Stability against breakup of a biexciton on an ionized donor with hole mass 1 and electron mass 1 in a plane

Five point charges move in a continuous plane, with H = Σ pᵢ²/2mᵢ + Σᵢ<ⱼ qᵢqⱼ/rᵢⱼ and ħ = 1. Particles 1 to 5 have charges +1, +1, +1, −1, −1 and masses ∞, 1, 1, 1, 1. E is the bottom of the spectrum, with identical particles symmetric in space. Labels such as 14 name groups of particles. Is there a bound state, and by how much?

All bounds are rounded outwards (lower ones down, upper ones up). Percentages come from the printed numbers and, except the first trial function's, are rounded down.

By the HVZ theorem the continuum starts at the lowest breakup into two fragments. A trial energy proves binding only against lower bounds on those. A fragment with no attraction counts as 0, and a pair with attraction −g/r and ν = 1/mᵢ + 1/mⱼ has −2g²/ν. Triples are bounded below by a verified local energy (Barta) or by their pairs, and quadruples by a splitting into triples. Upper bounds come from Gaussians or from their own breakups. Rounded outwards:
14, 15: g = 1, ν = 1, energy −2
24, 25, 34, 35: g = 1, ν = 2, energy −1
124, 125, 134, 135: [−2.0113, −2.0045], at least 0.22% below its pair 14
145: [−2.2576, −2.2402], at least 12% below its pair 14
234, 235: [−1.1297, −1.1215], at least 12% below its pair 24
245, 345: [−1.1297, −1.1215], at least 12% below its pair 24
1234, 1235: [−2.0882, −2.0045]
1245, 1345: [−3.9450, −3.3472]
2345: [−2.5643, −2.1928]

The breakups, up to symmetry, are:
fragments | their charges | energy
1245 + 3 | 0, +1 | [−3.9450, −3.3472]
234 + 15 | +1, 0 | [−3.1297, −3.1215]
124 + 35 | +1, 0 | [−3.0113, −3.0045]
145 + 23 | −1, +2 | [−2.2576, −2.2402]
2345 + 1 | 0, +1 | [−2.5643, −2.1928]
1234 + 5 | +2, −1 | [−2.0882, −2.0045]
245 + 13 | −1, +2 | [−1.1297, −1.1215]
123 + 45 | +3, −2 | 0
The lowest is 1245 + 3.

A first trial function is exp(−Σ aᵢⱼrᵢⱼ²), with a₁₄ = a₁₅ = 0.68, a₂₄ = a₂₅ = a₃₄ = a₃₅ = 0.073 and the rest zero. Its kinetic energy is Σaν ≈ (2 × 0.68 × 1 + 4 × 0.073 × 2) ≈ 1.94. Each ⟨1/r⟩ is √(2π/Ω), where Ω is the pair's resistance in a network of conductances aᵢⱼ: Ω₁₂ = Ω₁₃ = 7.585, Ω₁₄ = Ω₁₅ = 1.341, Ω₂₃ = 13.70, Ω₂₄ = Ω₂₅ = Ω₃₄ = Ω₃₅ = 7.455, Ω₄₅ = 2.421. The potential energy is 2 × 0.9101 − 2 × 2.165 + 0.6772 − 4 × 0.9180 + 1.611 ≈ −3.89. The total, about −1.95, is 51% short of −3.9450.

Sums of such Gaussians, symmetrized and with every aᵢⱼ locally optimized as a random search adds terms, under a growing cap on their widths, give in ball arithmetic the upper bounds U. Margins are relative, and rounded down.
Gaussians | U | margin below −3.9450 | below −3.3472 (no proof) | seconds
1 | −2.59 | −34.4% | −22.7% | 0.02
4 | −3.22 | −18.4% | −3.81% | 0.09
12 | −3.45 | −12.6% | 3.07% | 0.5
35 | −3.5230 | −10.7% | 5.25% | 1.5
100 | −3.5362 | −10.4% | 5.64% | 6.1
300 | −3.5385 | −10.4% | 5.71% | 32

The best U is 0.19 below the fragments' own upper bound, but two upper bounds prove nothing. Binding stays unproved until 1245 + 3 can be shown to lie above −3.5385. A separate splitting of H into triples gives E ≥ −5.176, so the binding energy is at most 1.83.

In the last trial state (⟨1/r⟩ is rounded so as to raise the energy, and ⟨r⟩ is uncertified):
pairs | qᵢqⱼ | ⟨1/r⟩ | ⟨r⟩ | ⟨r⟩ of the pair alone
12, 13 | +1 | 1.0478 | 1.51 | –
14, 15 | −1 | 2.9649 | 0.737 | 0.500
23 | +1 | 0.66739 | 2.23 | –
24, 25, 34, 35 | −1 | 1.3300 | 1.51 | 1.00
45 | +1 | 1.4103 | 1.13 | –